An electron outside a charged metal sphere

The sphere has radius a = 3 and charge 1, and the electron has ℓ = 0. At height z, with the centrifugal term included, v = 0.25/z − 0.25/(z + 6) − 1.5/(z + 3)² + 1/(z + 3). In atomic units H = −½ d²/dz² + V on the continuum z > 0, with a hard wall at 0 and V = −v. Enclose E, the lowest level.

Bounds are rounded outwards (lower ones down, upper ones up). Gaps and percentages come from the printed numbers.

Near 0, v ≈ 0.25/z + 0.125, and far out v ≈ 1/(z + 3) + 13.5/(z + 3)⁴.

The positive function ψ = z (z + 5.5)^(1.265) exp(−0.48z) has
  Hψ/ψ = V − 0.1152 + 0.25/z + 0.8372/(z + 5.5) − 0.1676125/(z + 5.5)².
Interval arithmetic shows that this exceeds −0.117 everywhere, so by Barta's theorem E does too.
Some values, each from the unrounded v:
z | z·v | V | Hψ/ψ
0.1 | 0.263 | −2.63 | −0.0966
0.4 | 0.300 | −0.750 | −0.103
1 | 0.371 | −0.371 | −0.111
2 | 0.468 | −0.234 | −0.115
3 | 0.542 | −0.181 | −0.116
4 | 0.599 | −0.150 | −0.116
6 | 0.681 | −0.113 | −0.115
10 | 0.774 | −0.0774 | −0.114
20 | 0.871 | −0.0435 | −0.114

Temple's E ≥ ⟨H⟩ − variance/(ρ − ⟨H⟩) needs a floor ρ under all but one level. Counting nodes in a staircase below V gives ρ = −0.0514. The trial φ = z (1 + 0.2z)exp(−0.45z) has Hφ = z (0.02875 − 0.02025z)exp(−0.45z) + (V + 0.25/z)φ, so ⟨H⟩ ≈ 0.05682 − 0.17206 = −0.11524, the first term being kinetic, with variance 4.70e-6. Subtracting 4.70e-6/0.0638 gives E ≥ −0.1154.

Lehmann's and Ritz's bounds from z (1 + (α − 0.25)z)exp(−αz), with a geometric sequence of α chosen afresh in each row. The moments (uncertified) are Ritz's, and the variance is that of the mixture with the highest Temple bound. Gaps are relative to the binding at the best upper bound.
functions | first α | ratio | ⟨z⟩ | ⟨v⟩ | variance | lower | upper | gap/binding | seconds, given the α
1 | 0.45 | – | 4.29 | 0.172 | 4.7e-6 | −0.115314 | −0.115239 | 6.5e-4 | 0.02
2 | 0.46 | 3 | 4.22 | 0.174 | 7.1e-7 | −0.115287 | −0.115275 | 1.0e-4 | 0.02
3 | 0.46 | 1.3 | 4.19 | 0.174 | 6.9e-8 | −0.11528222 | −0.11528153 | 6.0e-6 | 0.02
5 | 0.4 | 1.2 | 4.19 | 0.174 | 2.7e-8 | −0.115281968 | −0.115281887 | 7.0e-7 | 0.03

So −0.115281968 ≤ E ≤ −0.115281887. Half of the variance comes from z < 5.8 with one function, and from z < 13 with 5. Relative to the binding energy, the earlier lower bound falls short of the best upper one by 1.5% (Barta). The state is bound by about 3140 meV, 0.22 nm above the wall on average.

Varying a:
a | lower | upper
1.05 | −0.18807 | −0.18806
2.1 | −0.13702 | −0.13701
3 | −0.11529 | −0.11528
4.2 | −0.09774 | −0.09773
8.4 | −0.07017 | −0.07016